Low levels of a potential that changes its power, bounded by tangent power laws

In the continuum in three dimensions, H = −∇² + V(r) (ħ = 1, mass ½), with V(r) = 30r⁴/(1 + r²). A level (n,ℓ) has n radial nodes and angular momentum ℓ. Bound (0,0), (0,1), (1,0), (0,2), (1,1), (1,2), (0,4), (2,1) and (3,0), with errors relative to each level's kinetic energy.

Bounds are rounded outwards (lower ones down, upper ones up). Errors and gaps come from the printed numbers.

Here V′ = 60r³(2 + r²)/(1 + r²)² is positive, and V″ = 60r²(6 + 3r² + r⁴)/(1 + r²)³. If V is a convex function of h(r), each tangent c + a h lies below V and bounds every level from below, by min–max. Concavity gives upper bounds. Any contact radius t is valid. The tables round the best t, and give the tangent's a and c, the level in the potential a h, and the bound that results. Errors are measured from the middle of the node count's intervals, in the last table.

For h = r², rV″ − V′ = 240r³/(1 + r²)³ is positive, so V is convex in h. Then a = 30t²(2 + t²)/(1 + t²)² and c = −30t⁴/(1 + t²)². The oscillator gives E ≥ c + M√a, with M = 4n + 2ℓ + 3. This is best where t³V′ = 60t⁶(2 + t²)/(1 + t²)² equals 0.5M².
level | M | t | a | c | level of a h | lower | error
(0,0) | 3 | 0.63 | 14.626 | −2.422 | 11.473 | 9.05 | 14%
(0,1) | 5 | 0.77 | 18.177 | −4.156 | 21.317 | 17.16 | 7.9%
(1,0) | 7 | 0.88 | 20.47 | −5.71 | 31.67 | 25.9 | 12%
(0,2) | 7 | 0.88 | 20.472 | −5.714 | 31.672 | 25.95 | 5.1%
(1,1) | 9 | 0.98 | 22.194 | −7.200 | 42.399 | 35.1 | 9.5%
(1,2) | 11 | 1.07 | 23.48 | −8.55 | 53.30 | 44.7 | 7.2%
(0,4) | 11 | 1.07 | 23.479 | −8.548 | 53.301 | 44.75 | 2.5%
(2,1) | 13 | 1.15 | 24.44 | −9.73 | 64.27 | 54.5 | 8.2%
(3,0) | 15 | 1.22 | 25.155 | −10.733 | 75.232 | 64.4 | 8.2%

For h = r⁴, rV″ − 3V′ = −120r⁵(3 + r²)/(1 + r²)³ is negative, so V is concave in h. Then a = 15(2 + t²)/(1 + t²)² and c = 15t⁶/(1 + t²)². By scaling, E ≤ c + ε a^(1/3), where ε is a node-count bound for −∇² + r⁴.
level | ε | t | a | c | level of a h | upper | error
(0,0) | 3.7997 | 0.66 | 17.727 | 0.602 | 9.907 | 10.51 | 9.5%
(0,1) | 7.1085 | 0.79 | 14.923 | 1.382 | 17.501 | 18.89 | 7.8%
(1,0) | 11.645 | 0.92 | 12.52 | 2.67 | 27.04 | 29.8 | 12%
(0,2) | 10.843 | 0.9 | 12.87 | 2.43 | 25.41 | 27.9 | 7.0%
(1,1) | 16.033 | 1.02 | 10.954 | 4.06 | 35.61 | 39.7 | 12%
(1,2) | 20.644 | 1.11 | 9.7308 | 5.631 | 44.073 | 49.8 | 12%
(0,4) | 19.302 | 1.08 | 10.12 | 5.07 | 41.75 | 46.9 | 5.5%
(2,1) | 26.351 | 1.2 | 8.667 | 7.52 | 54.13 | 61.7 | 14%
(3,0) | 32.099 | 1.28 | 7.840 | 9.48 | 63.77 | 73.3 | 15%

A validated node count gives the true levels. They are shown with the gap between the best bounds above, the uncertified kinetic energy and mean radius, and the local power 1 + rV″/V′ there:
level | E between | envelope gap | ⟨T⟩ | ⟨r⟩ | power
(0,0) | 9.928 and 9.929 | 24% | 6.12 | 0.563 | 3.31
(0,1) | 18.030 and 18.031 | 16% | 11.0 | 0.722 | 3.04
(1,0) | 27.86 and 27.87 | 24% | 16.5 | 0.772 | 2.97
(0,2) | 26.768 and 26.769 | 12% | 16.1 | 0.845 | 2.86
(1,1) | 37.16 and 37.17 | 21% | 21.8 | 0.887 | 2.80
(1,2) | 46.65 and 46.66 | 19% | 27.1 | 0.988 | 2.68
(0,4) | 45.425 and 45.426 | 8.0% | 26.8 | 1.04 | 2.62
(2,1) | 57.17 and 57.18 | 22% | 32.8 | 1.03 | 2.63
(3,0) | 67.54 and 67.55 | 23% | 38.3 | 1.08 | 2.58

Of the eight steps between these levels in order of energy, the envelopes prove (0,0) < (0,1), (0,1) < (0,2), (1,0) < (1,1), (1,1) < (0,4), (1,2) < (2,1) and (2,1) < (3,0). Convexity in r² itself (Baumgartner–Grosse–Martin) puts (1,0) above (0,2) and (1,2) above (0,4), in fact by 1.1 and 1.2.